A Landau-level droplet of six bosons at L = 11 with contact repulsion: bounds from smaller clusters

Six bosons in the plane are restricted to one Landau level, with orbitals of angular momentum 0, 1, 2, … and total angular momentum L = 11, which leaves 44 states. A pair of relative angular momentum m (even) has the energy V_m = 1 at m = 0 and 0 beyond. Bound the least interaction energy E.

Bounds are rounded outwards (lower ones down, upper ones up), the certificate's constant down, and the first term of each S(x) up. Gaps come from the printed numbers.

The energy is Σ V_m n_m, where n_m ≥ 0 is the mean number of pairs with that m, so conditions on the n_m bound it from below. The m of the 15 pairs sum to 6/2 times the part of L that isn't in the centre of mass, so Σ m n_m ≤ 6·11/2 = 33, a mean m ≤ 11/5. That allows n₂ = 15, so it gives only E ≥ 0.

The guiding-centre structure factor at wave number √x is a mean square. Averaged over directions, that says S(x) = 3 exp(x/2) + Σ n_m L_m(x) ≥ 0, with Laguerre's L_m. With the first term rounded up, that optimum has S(1.5) ≈ 6.36 + 15·(−0.875) ≈ −6.8. Imposing it at 19 points up to x = 5 gives 2.29, at n₀ ≈ 2.29, n₂ ≈ 10.81 and n₆ ≈ 1.90 (rounded afterwards). The rounded certificate is V_m ≥ 0.6038 − 0.1287 m + 0.396 L_m(1.5) for m = 0, 2, …, 10, so E ≥ 15·0.6038 − 0.1287·33 − 0.396·6.36 ≥ 2.29.

Clusters give another bound. Let e_k(M) be the least energy of k particles with angular momentum M. Any k of the six have the same energy per pair as the whole, and a mean internal M ≤ 11(k − 1)/5, so the lower convex hull of e_k over all M ≤ 11 bounds that energy. Only M near the mean are listed, but the hull also takes in the others, bounded by diagonalization or by the hull for k − 1.
k = 3, mean M ≤ 22/5: for M = 0 to 9, e₃ ≥ 3, 3, 1.5, 0.75, 0.75, 0.75, 0, 0, 0, 0. The one internal state at M = 3 has (3 V₀ + 9 V₂)/4. The hull rests on M = 3 and 6, so E ≥ (15/3)·[(8/15)·0.75 + (7/15)·0] ≥ 2.00.
k = 4, mean M ≤ 33/5: for M = 2 to 11, e₄ ≥ 4, 3, 2, 1.9999, 1.3818, 1.3749, 0.6635, 0.6635, 0.6635, 0.6635. The hull rests on M = 4 and 8, so E ≥ (15/6)·[(7/20)·2 + (13/20)·0.6635] ≥ 2.82.
k = 5, mean M ≤ 44/5: for M = 4 to 11, e₅ ≥ 5, 3.75, 3.7499, 3.547, 2.3764, 2.2579, 1.8005, 1.8005. The hull rests on M = 8 and 10, so E ≥ (15/10)·[(3/5)·2.3764 + (2/5)·1.8005] ≥ 3.21.

From above, the best single configuration, in the orbitals 1⁵ 6¹ (exponents are occupations), has n₀, n₂, …, n₁₀ ≈ 5.55, 7.11, 0.39, 1.95, 0, 0 and, from all its unrounded n_m, E ≤ 5.55. Diagonalization gives 3.83, 8.08, 1.14, 1.66, 0.29, 0.0003 and E ≤ 3.84.
bound | largest matrix | E ≥ | gap/3.84 | time
pairs | 1 | 0.00 | 100% | –
pairs and S(x) | 1 | 2.29 | 40% | <1 ms
k = 3 | 12 | 2.00 | 48% | 8 ms
k = 4 | 27 | 2.82 | 27% | 9 ms
k = 5 | 37 | 3.21 | 16% | 8 ms

For L = 8 to 13, the best of these methods, rerun at each L, put E in [4.66, 5.22], [4.11, 4.59], [3.56, 3.88], [3.21, 3.84], [2.87, 3.13], [2.52, 3.13]. So it falls strictly on reaching L = 9, 10 and 12, where the lowest state can't be a centre-of-mass excitation.